Weighted clusters for the transverse-field Ising antiferromagnet on the stacked triangular lattice, J = (0.3, 1), h = 0.8

Spins 1/2 with Pauli matrices X, Y, Z sit on the infinite stacked triangular lattice (identical layers directly above each other). Its 3D cell has one site (A), and A(1,0,0) is A shifted by (1,0,0) cells. Each cell's four bonds form two symmetry classes:
class 1, J₁ = 0.3: A–A(1,0,0), A–A(0,1,0), A–A(1,−1,0) (in a layer, making sheets)
class 2, J₂ = 1: A–A(0,0,1) (between layers, making chains)
H = Σ J ZᵢZⱼ − h Σ Xᵢ counts each bond once, with h = 0.8. Bound the ground-state energy per site, e.

Bounds are rounded outwards (lower ones down, upper ones up). Unless stated otherwise, gaps and percentages come from the printed numbers.

Let z₁, z₂ be the means of ⟨ZZ⟩ over each class and x that of ⟨X⟩ over the sites. Then e = 0.9 z₁ + z₂ − 0.8 x. A site's X term anticommutes with its half of its bonds, of norm 1.9. Their squares add, so e ≥ −√(0.8² + 1.9²) ≥ −2.0616.

Any state bounds e from above. These repeat a unit along the given cell vectors, perhaps with commuting or disjoint gates on top, so that interval arithmetic can evaluate them on the infinite lattice.
optimized unit | repeated by | e ≤
six unentangled spins | (2,−1,0) (1,1,0) (0,0,2) | −1.4337
six spins with 24 commuting gates exp(−iθSᶻSᶻ), one a bond, in local axes | (2,−1,0) (1,1,0) (0,0,2) | −1.4377
one 14-site cluster | (3,−1,−1) (1,0,2) (0,2,0) | −1.4243
one 16-site cluster joined by four 4-site gates | (2,0,1) (2,−2,−1) (0,2,−2) | −1.4246

For Anderson's cluster bound, spread one cell's total couplings, 0.9 for z₁, 1 for z₂ and −0.8 for x, over the matching terms in a cluster, to make an operator W. Averaged over its symmetry copies, ⟨W⟩ = e in the ground state, so e ≥ λ for its lowest eigenvalue λ. The weights can be tuned, and other terms added with weights that cancel over equivalent places, since neither changes that average. These are six of 39 clusters tried with tuned weights, each the best trade-off of bound and simplicity in its size range, except IV, picked as a weaker contrast:
I, a class-2 bond with three of its 14 neighbours: A, A(0,0,1), A(−1,0,0), A(0,−1,0), A(−1,1,0)
II, A with six of its eight neighbours: A, A(0,−1,0), A(−1,1,0), A(0,1,0), A(1,−1,0), A(0,0,1), A(0,0,−1)
III, a class-1 triangle with six of its 15 neighbours: A, A(1,0,0), A(0,1,0), A(0,0,1), A(0,0,−1), A(1,0,1), A(1,0,−1), A(0,1,1), A(0,1,−1)
IV, A with its eight neighbours: A, A(0,0,1), A(0,0,−1), A(1,0,0), A(−1,0,0), A(0,1,0), A(0,−1,0), A(1,−1,0), A(−1,1,0)
V, A with its eight neighbours and two further sites: A, A(0,0,1), A(0,0,−1), A(0,0,2), A(0,0,−2), A(1,0,0), A(−1,0,0), A(0,1,0), A(0,−1,0), A(1,−1,0), A(−1,1,0)
VI, A with its eight neighbours and four further sites: A, A(0,0,1), A(0,0,−1), A(0,0,2), A(0,0,−2), A(0,0,3), A(0,0,−3), A(1,0,0), A(−1,0,0), A(0,1,0), A(0,−1,0), A(1,−1,0), A(−1,1,0)

The table has certified lower bounds on e, with the number of free weights in brackets. The gap is from a row's best bound to the best trial state's energy, relative to that energy's magnitude, 1.4377.
cluster | sites | bonds by class | equal weights | tuned weights | added pair terms | added three-site terms | gap | seconds
I | 5 | 5+1 | −1.7341 | −1.5242 (5) | −1.5198 (12) | −1.5163 (30) | 5.5% | 0.2
II | 7 | 6+2 | −1.6931 | −1.4790 (3) | −1.4748 (5) | −1.4702 (7) | 2.3% | 0.6
III | 9 | 9+6 | −1.4810 | −1.4679 (2) | −1.4678 (4) | −1.4678 (19) | 2.1% | 0.9
IV | 9 | 12+2 | −1.7027 | −1.4744 (3) | −1.4718 (5) | −1.4673 (12) | 2.1% | 2
V | 11 | 12+4 | −1.6429 | −1.4591 (5) | −1.4545 (12) | −1.4470 (33) | 0.65% | 13
VI | 13 | 12+6 | −1.6110 | −1.4562 (7) | −1.4508 (25) | not run | 0.91% | 23
On V, tuned weights close 90% of the gap from −1.6429, added pair terms 2.2% and added three-site terms 3.7%.

Number the sites of V from 1 to 11. Each row's terms share its weight evenly.
for | terms | equal weight | mean in a ground state of that W | tuned weight
z₁ | 1–6, 1–7, 1–8, 1–9, 1–10, 1–11 | 0.45 | −0.175 | 0.616
z₁ | 6–8, 6–10, 7–9, 7–11, 8–11, 9–10 | 0.45 | −0.464 | 0.284
z₂ | 1–2, 1–3 | 0.5 | −0.977 | 0.759
z₂ | 2–4, 3–5 | 0.5 | −0.947 | 0.241
x | 1 | −4/55 | 0.137 | −0.354
x | 2, 3 | −8/55 | 0.159 | −0.355
x | 4, 5 | −8/55 | 0.292 | −0.074
x | 6, 7, 8, 9, 10, 11 | −24/55 | 0.728 | −0.017
Equal weights let x be 0.137 on site 1 but 0.728 on the equivalent site 6. Tuning gives these two terms the weights −0.35 and −0.0028, and both means become 0.413 in a mixture of the tuned W's lowest states. With these rounded weights, interval Cholesky factorization proves W ≥ −1.4591, so e ≥ −1.4591.

That optimum still tells apart operators that the lattice makes equivalent. Added terms equalize the sets (a), (b) and (c) in turn, each the best of up to four tried, using three of the seven further free weights.
set | added terms | mean just before its turn | weight
(a) | Z₁Z₄, Z₁Z₅ | 0.815 | −0.157
(a) | Z₂Z₃ | 0.825 | 0.157
(b) | Y₁Y₆, Y₁Y₈, Y₁Y₁₀, Y₁Y₇, Y₁Y₉, Y₁Y₁₁ | 0.016 | −0.059
(b) | Y₇Y₉, Y₇Y₁₁, Y₆Y₈, Y₉Y₁₀, Y₆Y₁₀, Y₈Y₁₁ | 0.085 | 0.059
(c) | X₁X₆, X₁X₈, X₁X₁₀, X₁X₇, X₁X₉, X₁X₁₁ | 0.156 | 0.048
(c) | X₇X₉, X₇X₁₁, X₆X₈, X₉X₁₀, X₆X₁₀, X₈X₁₁ | 0.042 | −0.048
The eight earlier weights are now 0.613, 0.287, 0.896, 0.104, −0.474, −0.215, −0.083, −0.028. With this rounding, W ≥ −1.4554, so e ≥ −1.4554, a gain of 0.0037. With unrounded weights, the three steps bring 15%, 11% and 74% of the gain. The table's −1.4545 comes from a separate certificate, with all twelve free weights tuned to seven decimals.

The best lower bound is the table's entry for V with added three-site terms, whose certificate isn't printed. So −1.4470 ≤ e ≤ −1.4377, which is 0.0040 to 0.0133 below the unentangled state's −1.4337. Diagonalizing 16 sites with periods (2,0,1) (2,−2,−1) (0,2,−2) gives an uncertified −1.4251, which the upper bound rules out for the infinite lattice.
uncertified mean | optimum of cluster V | best trial state | difference × coefficient in e
z₁ | −0.3162 | −0.3163 | −0.0001
z₂ | −0.8457 | −0.8728 | −0.0271
x | 0.3959 | 0.3504 | 0.0364
The last column adds up to 0.0092, which differs from cluster V's gap of 0.0093 owing to rounding.

Retuning cluster V, without added terms, at other values of h gives these bounds, beside its uncertified means:
h | e ≥ | z₁ | z₂ | x
0.2 | −1.3094 | −0.33 | −0.99 | 0.09
0.4 | −1.3381 | −0.33 | −0.96 | 0.19
0.6 | −1.3875 | −0.33 | −0.91 | 0.30
1 | −1.5519 | −0.31 | −0.76 | 0.51
1.2 | −1.6624 | −0.30 | −0.68 | 0.59
1.6 | −1.9286 | −0.25 | −0.53 | 0.73
Used as a trial state at another h, the original ground state has energy e + (−x)(h − 0.8), which can't be below that row's bound. Since e ≤ −1.4377, h = 1.2 gives x ≤ (−1.6624 + 1.4377)/(−0.4) ≤ 0.562 and h = 0.6 gives x ≥ (−1.3875 + 1.4377)/0.2 ≥ 0.251.